Barta's bound for the XY model on a 15-site fragment of the kagome lattice

For 15 spins 1/2, H = Σ (−SᵢˣSⱼˣ − SᵢʸSⱼʸ) over 22 bonds: the path 4–5–…–9, 1–4, 1–5, 2–6, 2–7, 3–8, 3–9, 5–10, 6–10, 7–11, 8–11, 10–12, 10–13, 11–14, 11–15, 12–13, 13–14, 14–15. Bound the lowest energy E with total Sᶻ = 1/2, and the step from E to the lowest energy with Sᶻ = 3/2.

Bounds are rounded outwards (lower ones down, upper ones up) unless marked “about”, and the stars' minima are rounded down. Errors and the step's range come from the printed bounds.

Every exchange element is −1/2, though the graph has odd loops, so E ≥ min Hψ/ψ for any ψ > 0 on the 6435 configurations with 7 spins down. If a counts antiparallel bonds, ψ = 1 has Hψ/ψ = −0.5a. As a is at most 15 and averages 22×2×7×8/(15×14) = 176/15, −7.5 ≤ E ≤ −5.866.

Take ψ = tᵃ with t = 1.15. Exchanging an antiparallel bond's spins adds −½t^(the change in a) to the diagonal energy. The worst configuration at each a:
a | configurations | down spins of the worst | Hψ/ψ
15 | 744 | {1,2,3,5,11,12,14} | −½(11 + 2t⁻¹ + 2t⁻²) ≥ −7.126
14 | 690 | {1,2,3,5,8,13,14} | −½(4t + 8 + 2t⁻²) ≥ −7.057
13 | 1142 | {1,5,7,8,10,11,13} | −½(4t² + t + 7 + t⁻¹) ≥ −7.155
12 | 1024 | {1,5,7,8,10,11,12} | −½(t³ + 4t² + 2t + 5) ≥ −7.056
11 | 1040 | {1,4,7,8,11,12,13} | −½(t⁴ + 7t² + 2t + 1) ≥ −7.154
10 | 858 | {1,2,4,7,8,11,12} | −½(t⁴ + t³ + 7t² + t) ≥ −6.839
9 | 382 | {2,3,5,6,9,10,13} | −½(t⁴ + 7t² + t⁻¹) ≥ −5.939
8 | 345 | {2,3,5,6,9,10,12} | −½(t⁴ + t³ + 5t² + t) ≥ −5.517
7 | 106 | {2,3,6,7,10,12,13} | −½(4t⁴ + t² + 2) ≥ −5.160
6 | 80 | {3,9,10,12,13,14,15} | −½(2t⁴ + t³ + 3t²) ≥ −4.494
5 | 16 | {2,5,6,7,10,12,13} | −½(3t⁴ + 2t²) ≥ −3.947
4 | 6 | {1,2,4,5,6,7,10} | −½(2t⁴ + t³ + t²) ≥ −3.171
3 | 2 | {1,4,5,6,10,12,13} | −½(2t⁴ + t²) ≥ −2.411
So E ≥ −7.155. Raising t worsens the row a = 13, and lowering it a = 15. Numerically, those values of a hold 20% and 36% of the true state's weight.

For comparison, a star of d bonds with Sᶻ = m has its lowest level at −Δ/4 − ½√((d+1)²/4 + (Δ² − 1)m²) if |m| ≤ (d − 1)/2, where Δ = 0 is the zz coupling. Its polarized states, at Δd/4, lie higher. H is half the sum of the stars of 2, 3 and 4 bonds around every site, with the minima −½√(1.5² − 1×0.5²), −4/4 and −½√(2.5² − 1×0.5²), so E ≥ ½(−7×0.708 − 2×1 − 6×1.225) = −7.153.

The eigenvector certifies −6.50386 ≤ E ≤ −6.50385. Barta's and Rayleigh's bounds, each optimized, with parameters counted after symmetry and errors relative to that upper end:
  tᵃ (1 parameter): −7.135 (9.7%) and −6.360 (2.2%)
  a factor per bond and site (17 parameters, 0.1 s): −6.890 (5.9%) and −6.459 (0.69%)
  + pairs at distance 2 (29 parameters, 0.3 s): −6.660 (2.4%) and −6.4959 (0.12%)
  + all pairs (42 parameters, 0.7 s): −6.571 (1.0%) and −6.5026 (0.019%)
Rayleigh's best t is about 1.258, and at its unrounded value Barta's bound is about −8.5.

With 6 spins down, such functions give [−6.387, −6.2912]. So by them alone the step lies between −6.387 + 6.5026 = 0.1156 and −6.2912 + 6.571 = 0.2798. That sector's eigenvector certifies [−6.29296, −6.29295], and the two eigenvectors narrow the difference to [0.21089, 0.21091].